Eight neutrons in the 0k17/2 shell with pairing and a quadrupole force: bounds on the lowest I = 17 level

Eight neutrons occupy one j = 17/2 orbit, a finite basis of 18 states. In MeV,
H = −1.5 n₀ − 0.89 n₂ − 0.65 n₄ − 0.32 n₆ + 0.04 n₈ + 0.35 n₁₀ + 0.5 n₁₂ + 0.37 n₁₄ − 0.21 n₁₆,
where n_J counts the pairs of angular momentum J = 0, 2, …, 16. The pair energies are those of a quadrupole–quadrupole attraction, rounded, with a further 0.5 MeV of attraction for J = 0. Bound E, the lowest of the 62 levels with total spin I = 17.

Bounds are rounded outwards (lower ones down, upper ones up), and the certificate's collected terms down. Gaps and percentages come from the printed numbers.

⟨H⟩ depends only on the mean n_J ≥ 0, so minimizing it under any conditions that every state obeys bounds E from below. There are 8·7/2 = 28 pairs, so E ≥ 28·(−1.5) = −42. Written as a sum over pairs, I² fixes X = 6 n₂ + 20 n₄ + 42 n₆ + 72 n₈ + 110 n₁₀ + 156 n₁₂ + 210 n₁₄ + 272 n₁₆ at I(I + 1) + 8·6·j(j + 1) = 306 + 3876 = 4182. These sum rules give −22.17, at n₀ = 101/8 and n₁₆ = 123/8.

The square of the rank-k multipole operator (k = 2, …, 17) can't be negative. Recoupled into pairs, it is G_k = 8 + 2 Σ R_k(J) n_J ≥ 0, with R_k(J) = −18{17/2 17/2 J; 17/2 17/2 k} (a 6j symbol). With v particles unpaired (the seniority), the quasi-spin Casimir gives n₀ = (8 − v)(12 − v)/36. The levels divide into 4 with v = 4, 22 with v = 6 and 36 with v = 8, so n₀ ≤ 8/9.

Of these 17 inequalities the minimum violates nine. Each step imposes the violated one that raises the bound most. Only the closest runners-up are named, and bounds come from the unrounded minima.
1. G₃ = 8 − (9044 n₀ + 7091 n₂ + 3241 n₄ − 994 n₆ − 3766 n₈ − 3595 n₁₀ − 329 n₁₂ + 3640 n₁₄ + 1904 n₁₆)/4522 is −23.7 there. Imposing G₃ ≥ 0 gives E ≥ −10.40, at n₀ ≈ 5.40, n₈ ≈ 9.82 and n₁₆ ≈ 12.77. In its place, G₁₇ (which was −17) would give −11.26, G₅ (which was −32) would give −12.00 and n₀ ≤ 8/9 would give −15.19.
2. Imposing n₀ ≤ 8/9 gives E ≥ −9.74, at n₀ = 8/9, n₄ ≈ 3.71, n₆ ≈ 9.81 and n₁₆ ≈ 13.59. In its place, G₇ (which was −14) would give −9.92, G₁₅ (which was −9.1) would give −9.98 and G₅ (which was −15) would give −10.40.
3. G₄ = 8 + (14212 n₀ + 9229 n₂ + 763 n₄ − 5474 n₆ − 5126 n₈ + 935 n₁₀ + 5489 n₁₂ + 440 n₁₄ − 6256 n₁₆)/7106 is −9.35 there. Imposing G₄ ≥ 0 gives E ≥ −8.04, at n₀ = 8/9, n₂ ≈ 5.35, n₈ ≈ 7.90, n₁₀ ≈ 1.16 and n₁₆ ≈ 12.69. In its place, G₆ (which was −7.3) would give −9.27.
4. G₅ ≈ 8 − 2 n₀ − 0.983 n₂ + 0.4206 n₄ + 0.8345 n₆ + 0.0042 n₈ − 0.7209 n₁₀ − 0.0181 n₁₂ + 0.707 n₁₄ − 0.9303 n₁₆ is −12 there. Imposing G₅ ≥ 0 gives E ≥ −6.47, at n₀ = 8/9, n₄ ≈ 5.89, n₆ ≈ 4.23, n₁₀ ≈ 2.07, n₁₂ ≈ 3.46 and n₁₆ ≈ 11.47. In its place, G₁₇ (which was −1.7) would give −7.64.
5. G₆ ≈ 8 + 2 n₀ + 0.6347 n₂ − 0.7703 n₄ − 0.4437 n₆ + 0.6201 n₈ + 0.2212 n₁₀ − 0.6705 n₁₂ + 0.518 n₁₄ − 0.7248 n₁₆ is −6.81 there. Imposing G₆ ≥ 0 gives E ≥ −5.87, at n₀ = 8/9, n₂ ≈ 2.70, n₆ ≈ 6.86, n₈ ≈ 2.00, n₁₂ ≈ 3.68, n₁₄ ≈ 1.11 and n₁₆ ≈ 10.76.
6. G₇ ≈ 8 − 2 n₀ − 0.2706 n₂ + 0.8762 n₄ − 0.1587 n₆ − 0.5775 n₈ + 0.556 n₁₀ − 0.1241 n₁₂ − 0.1484 n₁₄ − 0.4522 n₁₆ is −2.24 there. Imposing G₇ ≥ 0 gives E ≥ −5.79, at n₀ = 8/9, n₂ ≈ 1.73, n₄ ≈ 2.61, n₆ ≈ 4.01, n₈ ≈ 3.42, n₁₂ ≈ 3.29, n₁₄ ≈ 1.40 and n₁₆ ≈ 10.65.
Now all 17 hold. For a certificate, subtract the conditions with rounded multipliers, collect terms, and give all 28 pairs the lowest coefficient:
H ≥ H − 0.507 G₃ − 0.4965 (8/9 − n₀) − 0.4247 G₄ − 0.2886 G₅ − 0.1381 G₆ − 0.0349 G₇ − 0.004522 (X − 4182)
≥ 7.3232 − 0.4681 n₀ − 0.4683 n₂ − 0.4683 n₄ − 0.4683 n₆ − 0.4682 n₈ − 0.4483 n₁₀ − 0.4683 n₁₂ − 0.4682 n₁₄ − 0.4683 n₁₆
≥ 7.3232 − 28·0.4683 ≥ −5.79.
Leaving out one group at a time, the linear program falls to −14.92 without the odd-rank G_k, to −9.73 without the even-rank G_k and to −6.33 without seniority.

Trial states in this sector bound E from above. One of greatest G₂, with n_J ≈ 0.31, 1.61, 2.25, 2.90, 3.05, 2.83, 2.98, 4.37, 7.69, gives E ≤ −1.67. The best I = 17 vector in 519 determinants (70 ms), with n_J ≈ 0.33, 1.60, 2.24, 2.89, 3.04, 2.85, 2.98, 4.38, 7.68, gives E ≤ −1.68. The best vector's excess of 4.11 MeV over −5.79 comes from the certificate's terms (multiplier times value in the unrounded state), led by 0.4247·2.75 for G₄ (28%), 0.507·2.11 for G₃ (26%), 0.2886·2.98 for G₅ (21%), 0.1381·3.88 for G₆ (13%) and 0.4965·0.560 for (8/9 − n₀) (7%).

For O of the form a†a†a† (T1) or a†a†a (T2), the three-body terms of O†O + OO† ≥ 0 cancel, which leaves 46 matrix conditions on the n_J, of size ≤ 9. Step 6 violates 24, above all T2 at rank 11/2. That one implies 15 n₀ + 17 n₂ + 15 n₄ + 13 n₆ + 21 n₈ + 16 n₁₀ + 6 n₁₂ + 86 n₁₄ − 67 n₁₆ ≥ 0, where step 6 has −368, and this cut alone gives −4.77. With all 46, a minimum (uncertified) has n_J ≈ 0.89, 0.68, 3.43, 2.64, 2.94, 2.41, 2.56, 4.24, 8.20.
conditions | E ≥ | gap | time
sum rules | −22.17 | 638% | <1 ms
linear program | −5.79 | 128% | 3 ms
+ T1 | −4.10 | 75% | 40 ms
+ T2 | −2.93 | 39% | 90 ms
Gaps to the upper bound are shares of the 3.21 MeV of binding below 1.53, the mean energy of all states. So −2.93 ≤ E ≤ −1.68 MeV, with the lower bound from the T2 row, whose own certificate isn't printed.

Adding ⟨H⟩ ≤ −1.68 and extremizing each n_J encloses its mean in the true lowest state.
J | linear program | + T1, T2
0 | 0.00 to 0.89 | 0.00 to 0.89
2 | 0.00 to 4.51 | 0.16 to 3.13
4 | 0.00 to 7.12 | 0.60 to 4.66
6 | 0.00 to 8.85 | 0.93 to 5.31
8 | 0.00 to 8.60 | 1.29 to 5.91
10 | 0.00 to 8.60 | 1.16 to 4.75
12 | 0.00 to 8.95 | 1.90 to 4.70
14 | 0.00 to 8.97 | 3.57 to 5.89
16 | 6.04 to 10.66 | 6.94 to 8.24